A ±J spin glass on the honeycomb lattice, repeating every 32 sites

The infinite honeycomb lattice consists of the integer points (x, y) with x − y not divisible by 3, with metric R² = x² + xy + y². Spins σ = ±1 have H = −Σ J σσ′, with bonds on the pairs at R² = 1. The couplings have periods (4,4) and (−4,8). A cell's sites are a (1,0), b (0,1), c (2,1), d (0,2), e (1,2), f (3,2), g (−1,3), h (1,3), i (2,3), j (4,3), k (−1,4), l (0,4), m (2,4), n (3,4), o (−2,5), p (0,5), q (1,5), r (3,5), s (−2,6), t (−1,6), u (1,6), v (2,6), w (−3,7), x (−1,7), y (0,7), z (2,7), A (−2,8), B (0,8), C (1,8), D (−1,9), F (1,9), G (0,10). Two letters name a bond, which may cross into the next cell. Unless listed, J = 1.

Sample 1: J = −1 on aw, br, cA, fi, hl, im, jn, jw, mn, sw, xy, BD, FG.
Sample 2: J = −1 on aw, aA, bd, br, dg, eh, fi, gk, jG, kl, lp, mq, nr, pq, sw, uy, xy, yB, zC, BD.
Sample 3: J = −1 on ab, cA, eh, fD, nr, sw, vz, BD, CF.
Sample 4: J = −1 on cA, eh, fG, hi, jw, mn, nr, os, pt, rv, sw, tx, uv, uy, xy, yB, zC, BC.

Bound each sample's ground-state energy per cell, E₀, over all configurations of the infinite lattice.

Per cell, E = −S + 2W, where S is the sum of the strengths |J|, and W is that sum over the broken (positive) terms. A loop with a negative product of J is frustrated: it must break a bond. If such loops are weighted so that those through each term add to at most its strength, their total weight is at most W. Those tried here repeat no letter, and loops must close in the infinite lattice.

Sample 1 has S = 48. Its shortest candidates have 6 terms (abdecA, bdgzvr, cAxyBD, cehifD, dehlkg, jwsoFG, mnrvuq, pquyxt), and the best weights give W ≥ 9/2. Breaking dg, jw, qu in every cell and ce, cA, cD in 1/2 of the cells would pay for these, but gives abrnjGFosw no break. Allowing up to 10, 12 terms (36, 56 candidates) gives 47/10, 5.
The certificate puts weight 1/2 on abdecA, bdgzvr, cAxyBD, cehifD, dehlkg, mnrvuq, pquyxt, abrnjGFostxA, fimnjwsoFCBD, gklptswjGFCz. So E₀ ≥ −48 + 2·5 = −38.
Setting σ = +1 only on a, b, f, j, l, m, p, q, s, t, x, A, D, G breaks bd, cD, kl, os, qu, so W = 5 and E₀ = −38. The shortest loops proved 90% of W. A ground state can break terms with spare strength only at zero density, and here these are aw, fG, hi, hl, im, ko, lp, mq, pq, uv, uy, vz, yB, zC, BC.

Sample 2 has S = 48. Its shortest candidates have 6 terms (abrnjw, awstxA, bdgzvr, cAxyBD, fDBCFG, himqpl, pquyxt, uvzCBy), and the best weights give W ≥ 4.
The certificate puts weight 1 on awstxA, bdgzvr, fDBCFG, himqpl. So E₀ ≥ −48 + 2·4 = −40.
Setting σ = −1 only on a, b, g, h, i, j, l, m, n, w, y, z breaks aw, pq, vz, BD, so W = 4 and E₀ = −40. Strength is spare on ab, ce, cA, cD, de, eh, fi, gk, jn, jw, jG, kl, ko, mn, nr, os, oF, pt, qu, uv, uy, xy, yB, zC.

Sample 3 has S = 48. Its shortest candidates have 6 terms (awstxA, bdgzvr, dehlkg, fDBCFG, gkoFCz, jwsoFG, mnrvuq, uvzCBy), and the best weights give W ≥ 4.
The certificate puts weight 1 on awstxA, dehlkg, fDBCFG, mnrvuq. So E₀ ≥ −48 + 2·4 = −40.
Setting σ = +1 only on b, c, d, e, r, v, D breaks dg, sw, uv, CF, so W = 4 and E₀ = −40. Strength is spare on ab, bd, br, ce, cA, cD, fi, gz, hi, im, jn, jw, jG, ko, lp, os, oF, pq, pt, uy, vz, xy, yB, zC.

Sample 4 has S = 48. Its shortest candidates have 6 terms (abdecA, bdgzvr, cAxyBD, dehlkg, gkoFCz, himqpl, jwsoFG, uvzCBy), and the best weights give W ≥ 4.
The certificate puts weight 1 on bdgzvr, cAxyBD, himqpl, jwsoFG. So E₀ ≥ −48 + 2·4 = −40.
Setting σ = +1 only on h, j, n, s, t, v, y, C, F, G breaks cA, hl, oF, vz, so W = 4 and E₀ = −40. Strength is spare on ab, aw, aA, ce, de, eh, fi, fD, fG, gk, jn, kl, ko, mn, nr, pt, qu, st, tx, uv, uy, zC, BC, CF.

All this took 0.5 s, with the cell's loops already listed.